The mixture A₅B₅C in a one-dimensional trap, with contact forces

Five bosons A of mass 4, five bosons B of mass 1 and one particle C of mass 3 move in ℝ, each with p²/2m + ½mx² (ħ = ω = 1). A pair at distance r has V = −0.2δ(r) for AA, V = −0.1δ(r) for AB, V = −0.1δ(r) for AC, V = −0.2δ(r) for BB and V = −0.3δ(r) for BC. E is the ground-state energy.

Bounds, including those on the pairs' levels, are rounded outwards (lower ones down, upper ones up). The gap and percentages come from the printed numbers.

The total mass is 20 + 5 + 3 = 28. Post's identity makes H − 1/2 a sum of pair terms ½wp² + ½kr² + V, with k = mm′/28 and w = (m + m′)²/(28mm′). For gδ(r) the lowest level is η√(wk), where 2Γ(¾ − η/2)/Γ(¼ − η/2) = −γ and γ = g/(w³k)^¼.
pair | number | k | w | √(wk) | γ | η | level ≥
AA | 10 | 4/7 | 1/7 | 0.2857 | −0.9899 | −0.3306 | −0.0945
AB | 25 | 1/7 | 25/112 | 0.1786 | −0.5009 | 0.1548 | 0.0276
AC | 5 | 3/7 | 7/48 | 0.2500 | −0.5237 | 0.1358 | 0.0339
BB | 10 | 1/28 | 1/7 | 0.07143 | −1.9799 | −1.9013 | −0.1359
BC | 5 | 3/28 | 4/21 | 0.14286 | −1.818653 | −1.58593 | −0.2266
So E ≥ 0.5 − 10 × 0.0945 + 25 × 0.0276 + 5 × 0.0339 − 10 × 0.1359 − 5 × 0.2266 = −2.0775.

The internal kinetic energy of A₅ and B₅ can be reshared, since any normalized mix of pᵢ − P/N, pⱼ − P′/N′ and two species' relative momentum is conjugate to r, with P and P′ their total momenta. A share s from N bosons of total mass M gives like pairs w = 4s/M, and n unlike pairs √w = Σ√(s(N − 1)²/Mn) + √((M + M′)²/28MM′n). A gives 0.819 (was 5/7) to AA, 0.121 (was 5/28) to AB and 0.06 (was 3/28) to AC; B gives 0.409 (was 5/7) to AB, 0.353 (was 5/28) to BB and 0.238 (was 3/28) to BC (70 ms to optimize).
pair | w, rounded down | √(wk) | γ | η | level ≥
AA | 0.819 × 1/5 ≥ 0.16380 | 0.30594 | −0.89342 | −0.22130 | −0.0678
AB | [√(0.121 × 4/125) + √(0.409 × 16/125) + √(1/112)]² ≥ 0.14862 | 0.1457 | −0.67954 | −0.0034 | −0.0005
AC | [√(0.06 × 4/25) + √(529/8400)]² ≥ 0.12175 | 0.2284 | −0.59964 | 0.0699 | 0.0159
BB | 0.353 × 4/5 ≥ 0.28240 | 0.1004 | −1.1876 | −0.5771 | −0.0580
BC | [√(0.238 × 16/25) + √(16/525)]² ≥ 0.31906 | 0.1849 | −1.2352 | −0.6412 | −0.1186
Now E ≥ 0.5 − 10 × 0.0678 − 25 × 0.0005 + 5 × 0.0159 − 10 × 0.0580 − 5 × 0.1186 = −1.2840.

From above take exp(−½Σar²), with a = 1.1 for AA, 0.22 for AB, 0.66 for AC, 0.1 for BB and 0.29 for BC. A pair has ⟨r²⟩ = (1/2)R and ⟨δ⟩ = 1/√(πR), where R is its resistance in a network of conductances a. Modes within A have stiffness 5 × 1.1 + 5 × 0.22 + 1 × 0.66 = 7.26 and within B have stiffness 5 × 0.22 + 5 × 0.1 + 1 × 0.29 = 1.89. Energies are rounded up.
pair | R | (1/4)a(1/m + 1/m′) | (1/4)kR | ⟨V⟩ | all such pairs
AA | 2/7.26 ≈ 0.2755 | 0.1375 | 0.0394 | −0.2149 | −0.3800
AB | (4/5)/7.26 + (4/5)/1.89 + 1/6.5074 ≈ 0.6871 | 0.0688 | 0.0246 | −0.0680 | 0.6350
AC | (4/5)/7.26 + 1/4.4475 ≈ 0.3350 | 0.0963 | 0.0359 | −0.0974 | 0.1740
BB | 2/1.89 ≈ 1.0582 | 0.0500 | 0.0095 | −0.1096 | −0.5010
BC | (4/5)/1.89 + 1/3.5125 ≈ 0.7080 | 0.0967 | 0.0190 | −0.2011 | −0.4270
With the centre of mass, E ≤ 0.0010.

So −1.2840 ≤ E ≤ 0.0010. The gap 1.2850 is 20% of the trial state's Σ|⟨V⟩| = 6.44, and resharing closed 38% of Post's. Gaussians of the unrounded widths overshoot the reshared levels by totals of 0.4095 for AA, 0.2793 for AB, 0.0672 for AC, 0.2462 for BB and 0.2458 for BC, leaving 0.0370 for the trial state's extra kinetic energy and rounding.

Changing only AB gives:
V for AB | A's share to AB | Post | reshared | upper
0.1δ(r) | 0.04 | 0.507 | 1.815 | 3.001
−0.05δ(r) | 0.073 | −1.233 | −0.194 | 0.819
−0.2δ(r) | 0.236 | −4.308 | −3.903 | −1.836